Order of two Bloch levels at L in a hexagonal lattice with space group P6̄m2

A particle in the infinite continuum has H = −∇² + V, with

V = −0.3 C₁ − 0.8 C₂ + 0.3 C₃
C₁ = sin x − sin y − sin(x − y)
C₂ = cos z
C₃ = [cos x + cos y + cos(x − y)] cos z

The coordinates are the phases bᵢ·r of the cell's reciprocal basis, so ∇² = ∂x² + ∂x∂y + ∂y² + 1.5∂z², with energies in units of ħ²b₁²/2m. Reciprocal vectors G = (h, j, l) have integer entries, and |G|² = h² + hj + j² + 1.5l².

At Bloch vector k = (1/2, 0, 1/2), sector A is odd under (x, y, z) → (x, y, −z) and (x, x − y, z). Sector B is even under (x, y, −z), and odd under (x, x − y, z). Bound their lowest levels, E_A and E_B, and Δ = E_B − E_A.

Bounds are rounded outwards (lower ones down, upper ones up), and each term in a sum's upper bound is rounded up. Percentages, and bounds on Δ for this V, come from the printed numbers.

Term by term V ≥ −(0.3×3 + 0.8×1 + 0.3×3) = −2.6, and subdividing the cell proves V ≥ v = −2.03.

Sector A has symmetrized waves of kinetic energy 1.125, 2.125, 2.125, …, of which eight are needed.

function | kinetic energy t | mean square
f₁ = sin(x/2 − y) sin(z/2) | 1.125 | 1/4
f₂ = sin(3x/2 − y) sin(z/2) − sin(x/2 + y) sin(z/2) | 2.125 | 1/2
f₃ = cos(3x/2 − y) sin(z/2) − cos(x/2 + y) sin(z/2) | 2.125 | 1/2
f₄ = sin(3x/2 − 2y) sin(z/2) + sin(x/2 − 2y) sin(z/2) | 3.625 | 1/2
f₅ = cos(3x/2 − 2y) sin(z/2) − cos(x/2 − 2y) sin(z/2) | 3.625 | 1/2
f₆ = sin(x/2 − y) sin(3z/2) | 4.125 | 1/4
f₇ = sin(3x/2 − y) sin(3z/2) − sin(x/2 + y) sin(3z/2) | 5.125 | 1/2
f₈ = sin(3x/2 − 2y) sin(3z/2) + sin(x/2 − 2y) sin(3z/2) | 6.625 | 1/2

C₁f₁ = −(1/2) f₃ + (1/2) f₅
C₂f₁ = −(1/2) f₁ + (1/2) f₆
C₃f₁ = −(1/4) f₂ − (1/4) f₄ + (1/4) f₇ + (1/4) f₈
Vf₁ = 0.4 f₁ − 0.075 f₂ + 0.15 f₃ − 0.075 f₄ − 0.15 f₅ − 0.4 f₆ + 0.075 f₇ + 0.075 f₈

So f₁ has energy θ = 1.125 + 0.4 = 1.525, and squared couplings (after normalization) w₂ = 0.075²×2 = 0.01125, w₃ = 0.15²×2 = 0.045, w₄ = 0.075²×2 = 0.01125, w₅ = 0.15²×2 = 0.045, w₆ = 0.4² = 0.16, w₇ = 0.075²×2 = 0.01125 and w₈ = 0.075²×2 = 0.01125. W = V − v is nonnegative with mean 2.43 in f₁, so Cauchy–Schwarz gives W ≥ |Wf₁⟩⟨Wf₁|/⟨f₁, Wf₁⟩ (Aronszajn). This rank-one term lifts the lowest level of −∇² + v from −0.905 to at least E, for any E between that and the next level, 0.095, at which Σ w/(t + v − E) ≤ 2.43²/(E + 0.905) − 2.43. At E = 0.07 the left side is 0.05625/0.025 + 0.05625/1.525 + 0.16/2.025 + 0.01125/3.025 + 0.01125/4.525 ≤ 2.250 + 0.037 + 0.080 + 0.004 + 0.003 = 2.374 and the right is at least 3.626, so E_A ≥ 0.07. V averages 0 in f₆, so f₁ + u f₆ has energy (1.525 − 0.8 u + 4.125 u²)/(1 + u²), and u = 0.15 gives E_A ≤ 1.47.

Sector B starts at t = 1.125, 2.125, 2.125, …, of which eight are needed.

function | t | mean square
g₁ = sin(x/2 − y) cos(z/2) | 1.125 | 1/4
g₂ = cos(3x/2 − y) cos(z/2) − cos(x/2 + y) cos(z/2) | 2.125 | 1/2
g₃ = sin(3x/2 − y) cos(z/2) − sin(x/2 + y) cos(z/2) | 2.125 | 1/2
g₄ = cos(3x/2 − 2y) cos(z/2) − cos(x/2 − 2y) cos(z/2) | 3.625 | 1/2
g₅ = sin(3x/2 − 2y) cos(z/2) + sin(x/2 − 2y) cos(z/2) | 3.625 | 1/2
g₆ = sin(x/2 − y) cos(3z/2) | 4.125 | 1/4
g₇ = sin(3x/2 − y) cos(3z/2) − sin(x/2 + y) cos(3z/2) | 5.125 | 1/2
g₈ = sin(3x/2 − 2y) cos(3z/2) + sin(x/2 − 2y) cos(3z/2) | 6.625 | 1/2

C₁g₁ = −(1/2) g₂ + (1/2) g₄
C₂g₁ = (1/2) g₁ + (1/2) g₆
C₃g₁ = (1/4) g₃ + (1/4) g₅ + (1/4) g₇ + (1/4) g₈
Vg₁ = −0.4 g₁ + 0.15 g₂ + 0.075 g₃ − 0.15 g₄ + 0.075 g₅ − 0.4 g₆ + 0.075 g₇ + 0.075 g₈

Here θ = 1.125 − 0.4 = 0.725, and w₂ = 0.15²×2 = 0.045, w₃ = 0.075²×2 = 0.01125, w₄ = 0.15²×2 = 0.045, w₅ = 0.075²×2 = 0.01125, w₆ = 0.4² = 0.16, w₇ = 0.075²×2 = 0.01125 and w₈ = 0.075²×2 = 0.01125. Now W has mean 1.63, and E = 0.04 lies between −0.905 and 0.095. The sum is 0.05625/0.055 + 0.05625/1.555 + 0.16/2.055 + 0.01125/3.055 + 0.01125/4.555 ≤ 1.023 + 0.037 + 0.078 + 0.004 + 0.003 = 1.145, against 1.63²/0.945 − 1.63 ≥ 1.181, so E_B ≥ 0.04. V averages 0 in g₆, so g₁ + u g₆ has energy (0.725 − 0.8 u + 4.125 u²)/(1 + u²), and u = 0.12 gives E_B ≤ 0.68.

So far −1.43 ≤ Δ ≤ 0.61, which leaves the order open. Now let P project on a sector's n functions of least kinetic energy, listed above or not. Ritz's upper bound ignores the rest. Schur's lower bound keeps the couplings to them, but lowers V to −2.03 among them. Aronszajn's lowers W = V + 2.03 ≥ 0 to WP(PWP)⁻¹PW, and also bounds the second level, which Temple's inequality needs.

sector | n | Ritz (upper) | Schur | Aronszajn | Temple | (upper − best lower)/splitting | time
A | 1 | 1.53 | 0.05 | 0.07 | no bound | 180% | 4 ms
A | 3 | 1.48 | 1.18 | 1.21 | −0.55 | 33% | 4 ms
A | 10 | 1.3996 | 1.3922 | 1.3925 | 1.3753 | 0.87% | 4 ms
A | 23 | 1.39549 | 1.39475 | 1.39476 | 1.39051 | 0.090% | 6 ms
A | 53 | 1.3949095 | 1.3949074 | 1.3949075 | 1.3948812 | 0.00025% | 11 ms
B | 1 | 0.73 | 0.00 | 0.04 | no bound | 85% | 4 ms
B | 3 | 0.68 | 0.49 | 0.51 | 0.32 | 21% | 4 ms
B | 10 | 0.5879 | 0.5803 | 0.5808 | 0.5587 | 0.87% | 5 ms
B | 23 | 0.58298 | 0.58245 | 0.58246 | 0.57904 | 0.064% | 6 ms
B | 53 | 0.5825515 | 0.5825498 | 0.5825498 | 0.5825282 | 0.00021% | 10 ms

Hence −0.8123597 ≤ Δ ≤ −0.8123560, and B is lower. Among all the levels at this k (uncertified), E_A is band 7 and E_B is band 3.

First-order perturbation theory gives Δ = −0.8. Second order gives 1.525 − 0.05625/1 − 0.05625/2.5 − 0.16/3 − 0.01125/4 − 0.01125/5.5 ≈ 1.3881 for A, which is provably too low, by about 0.84% of |Δ|. For B it gives 0.725 − 0.05625/1 − 0.05625/2.5 − 0.16/3 − 0.01125/4 − 0.01125/5.5 ≈ 0.5881, which is provably too high, by about 0.68% of |Δ|.

With λV in place of V, second order predicts Δ ≈ −0.8 λ.

λ | predicted | certified Δ
−1 | 0.800 | [0.812, 0.813]
0.25 | −0.200 | [−0.201, −0.200]
0.5 | −0.400 | [−0.402, −0.401]
1 | −0.800 | [−0.813, −0.812]
2 | −1.60 | [−1.65, −1.64]
4 | −3.20 | [−3.02, −3.01]